Where the heavier nuclei go in HeH₄⁵⁺ as a piece of the square lattice

Sites 1–5 are fixed in the xy plane at (0,0), (0,1), (1,1), (2,0) and (2,1), in units of 1.6. Arrangement I has He on 1; II has He on 2; III has He on 3. The other sites hold protons. An electron in ℝ³ has H = −½Δ − Σ Zᵢ/rᵢ in atomic units, Zᵢ being the 5 charges and rᵢ its distances to them. How do I, II and III rank by the ground energy E, and by E + U with the nuclear repulsion U?

Bounds are rounded outwards (lower ones down, upper ones up). Differences and the percentage come from the printed bounds.

First, each one's point group, its repulsion, and the upper bound from an atomic orbital exp(−Zᵢrᵢ) on the best site:
I (Cs): U = 5/1.6 + 3/√5.12 + 3/3.2 + 3/√12.8 is in [6.22685, 6.22686]. Site 1 feels the potential 1/1.6 + 1/2.26 + 1/3.2 + 1/3.58 ≈ 1.66, and gives E ≤ −3.65.
II (Cs): U = 6/1.6 + 2/√5.12 + 3/3.2 + 3/√12.8 is in [6.40990, 6.40991]. Site 2 feels the potential 2/1.6 + 1/3.2 + 1/3.58 ≈ 1.84, and gives E ≤ −3.83.
III (C₂v): U = 6/1.6 + 4/√5.12 + 2/3.2 + 2/√12.8 is in [6.70178, 6.70179]. Site 3 feels the potential 2/1.6 + 2/2.26 ≈ 2.13, and gives E ≤ −4.12.

By Lieb's monotonicity theorem, E can't fall if none of the 10 distances shrinks. No matching of equal nuclei does that for any two of I, II and III.

Write E = −k²/2. Relative to −½Δ + k²/2, each k/rᵢ has the eigenvalue 1/n on the nth shell of Sturmians (hydrogen orbitals with exponent k) about its site. Raising these to 1/(N+1) past shell N can only strengthen the attraction, and dropping them only weaken it, so finite matrices enclose E (Birman–Schwinger). The table has these enclosures, and how many of the 3 pairs they order.
N | I | II | III | by E | by E+U | time
2 | [−5.58, −2.49] | [−5.59, −2.65] | [−5.60, −2.71] | 0 | 0 | 30 ms
4 | [−4.18, −3.22] | [−4.32, −3.40] | [−4.40, −3.73] | 0 | 0 | 40 ms
6 | [−3.88, −3.53] | [−4.05, −3.71] | [−4.24, −4.04] | 1 | 0 | 90 ms
8 | [−3.80, −3.64] | [−3.98, −3.82] | [−4.192, −4.102] | 3 | 0 | 0.3 s
11 | [−3.764, −3.696] | [−3.940, −3.877] | [−4.172, −4.132] | 3 | 0 | 2.2 s

N = 11 leaves open I/II, I/III, II/III in E + U. The ground state is invariant under its point group, and the same shells give a floor ρ under the second invariant level. So an invariant Gaussian trial function with variance σ² has Temple's E ≥ ⟨H⟩ − σ²/(ρ − ⟨H⟩).
I: 410 functions (8.8 s) give E ≤ ⟨H⟩ ≤ −3.737256 and σ² ≤ 0.000118; with ρ = −3, E(I) ≥ −3.737256 − 0.000118/0.737256 ≥ −3.73742.
II: 410 functions (8.8 s) give E ≤ ⟨H⟩ ≤ −3.915638 and σ² ≤ 0.000123; with ρ = −2.97, E(II) ≥ −3.915638 − 0.000123/0.945638 ≥ −3.91577.
III: 224 functions (5.1 s) give E ≤ ⟨H⟩ ≤ −4.156313 and σ² ≤ 0.000164; with ρ = −2.67, E(III) ≥ −4.156313 − 0.000164/1.486313 ≥ −4.15643.

With the best bounds above, the differences in E are II − III in [0.24054, 0.24080] and I − II in [0.17821, 0.17852]. So III < II < I. The widest enclosure is 0.039% of the least difference between III and I, 0.418893. The differences in E + U are II − I in [0.00452, 0.00485] and III − II in [0.05107, 0.05135]. So I < II < III.